Ground-state energy of soft matter in the plane with the soft-core repulsion 1/(1 + (r/1.3)⁸)

Identical classical particles lie in the plane at mean density 1, with the pair energy v(r) = 1/(1 + (r/1.3)⁸). They may coincide. Bound e₀, the infimum of the energy per particle e over all periodic configurations, with any cell and any number of particles in it.

Bounds are rounded outwards (lower ones down, upper ones up). Unless stated otherwise, gaps come from the printed bounds.

Poisson summation gives, for any smooth and rapidly falling radial h,
e = [ĥ(0) − h(0)]/2 + ½ Σ n (v − h)(r) + ½ Σ m ĥ(k),
where n is the mean number of partners at distance r, m ≥ 0 is the Bragg intensity at |k| > 0 (1 for each reciprocal vector of a lattice), and transforms use exp(−2πik·x). The first term is Cohn and Kumar's bound if h ≤ v and ĥ ≥ 0. Numerically v̂(0) = 5.897, and v̂ dips to −0.41 at k = 0.60, so h = v isn't allowed. The triangular crystal has its first Bragg shell at 1.075, and putting that at the dip would take (1.075/0.60)² = 3.2 particles per site.

The best trial crystal from a wider scan, and four of its rivals, with each pair on a site costing v(0) = 1. Both v and e use the unrounded r, and e covers all shells, with the tail bounded.
crystal | per site | first three r (n) on other sites | v(r) | e, at most
triangular | 3 | 1.861 (18), 3.224 (18), 3.722 (18) | 0.0536, 0.000699, 0.000221 | 1.49138
square | 3 | 1.732 (12), 2.449 (12), 3.464 (12) | 0.0915, 0.00625, 0.000393 | 1.592
triangular | 4 | 2.149 (24), 3.722 (24), 4.298 (24) | 0.0176, 0.000221, 7.00×10⁻⁵ | 1.716
square | 4 | 2 (16), 2.828 (16), 4 (16) | 0.0309, 0.00199, 0.000124 | 1.765
triangular | 2 | 1.52 (12), 2.632 (12), 3.039 (12) | 0.223, 0.00353, 0.00112 | 1.868

A certificate of degree 3. With x = 0.3πr² and y = πk²/0.3, the transform takes x, x², x³ times e⁻ˣ to 1 − y, 2 − 4y + y², 6 − 18y + 9y² − y³ times 0.3^(−1) e⁻ʸ. So
h = (0.9997 + 0.225x + 0.07021x² − 0.03118x³) e⁻ˣ has
ĥ = 0.3^(−1) (1.17804 + 0.0554y − 0.21041y² + 0.03118y³) e⁻ʸ.
Interval arithmetic proves h ≤ v and ĥ ≥ 0. It's nearly tight at r = 0 (v = 1.000, h = 0.9997), r = 1.83 (v = 0.06090, h = 0.06085) and k = 0.65 (ĥ = 0.00019). With ĥ(0) = 3.9268 it gives e₀ ≥ 1.463.

Higher degrees, verified in the same way, with the best of five widths. Gaps are relative to the correlation energy, 1.458, by which the upper bound undercuts the 2.949 of uncorrelated particles. The shells (uncertified) are the first with a weight over 0.001 in the relaxed optimum, the cheapest n, m ≥ 0 that obey Poisson's formula to that degree. No configuration need have them.
degree | x/πr² | r (n) | k (m) | lower bound | gap | seconds (for that width)
3 | 0.3 | 0 (1.84), 1.834 (18.1) | 0.647 (6.5) | 1.4648 | 1.8% | 0.04
7 | 0.3 | 0 (1.92), 1.837 (17.6), 3.295 (28.3) | 0.63 (6.04), 1.14 (11) | 1.48712 | 0.29% | 0.06
15 | 0.25 | 0 (1.92), 1.837 (17.5), 3.186 (17.9) | 0.629 (6), 1.091 (6.22) | 1.48956 | 0.12% | 0.1
27 | 0.15 | 0 (1.92), 1.837 (17.5), 3.182 (17.6) | 0.629 (6), 1.089 (6.01) | 1.48968 | 0.12% | 0.2
41 | 0.15 | 0 (1.92), 1.837 (17.5), 3.182 (17.5) | 0.629 (6), 1.089 (6) | 1.48968 | 0.12% | 0.4
So 1.48968 ≤ e₀ ≤ 1.49138.

The gap, from unrounded values, shell by shell in the best trial state:
shell | n or m | share of gap
r = 0 | 2 | under 0.1%
r = 1.861 | 18 | 58.4%
r = 3.224 | 18 | 1.3%
k = 0.62 | 6 | 37.0%
k = 1.075 | 6 | 1.7%
k = 1.241 | 6 | 0.6%
Farther shells supply 1.0%.

The last h also proves e₀ ≥ 1.98968ρ − 0.5 at every density ρ. If no two particles are closer than r₀, h ≤ v is only needed beyond it, and degree 41 gives e ≥ 1.49156 for r₀ = 0.05. So no configuration that keeps all particles 0.05 apart can reach e₀.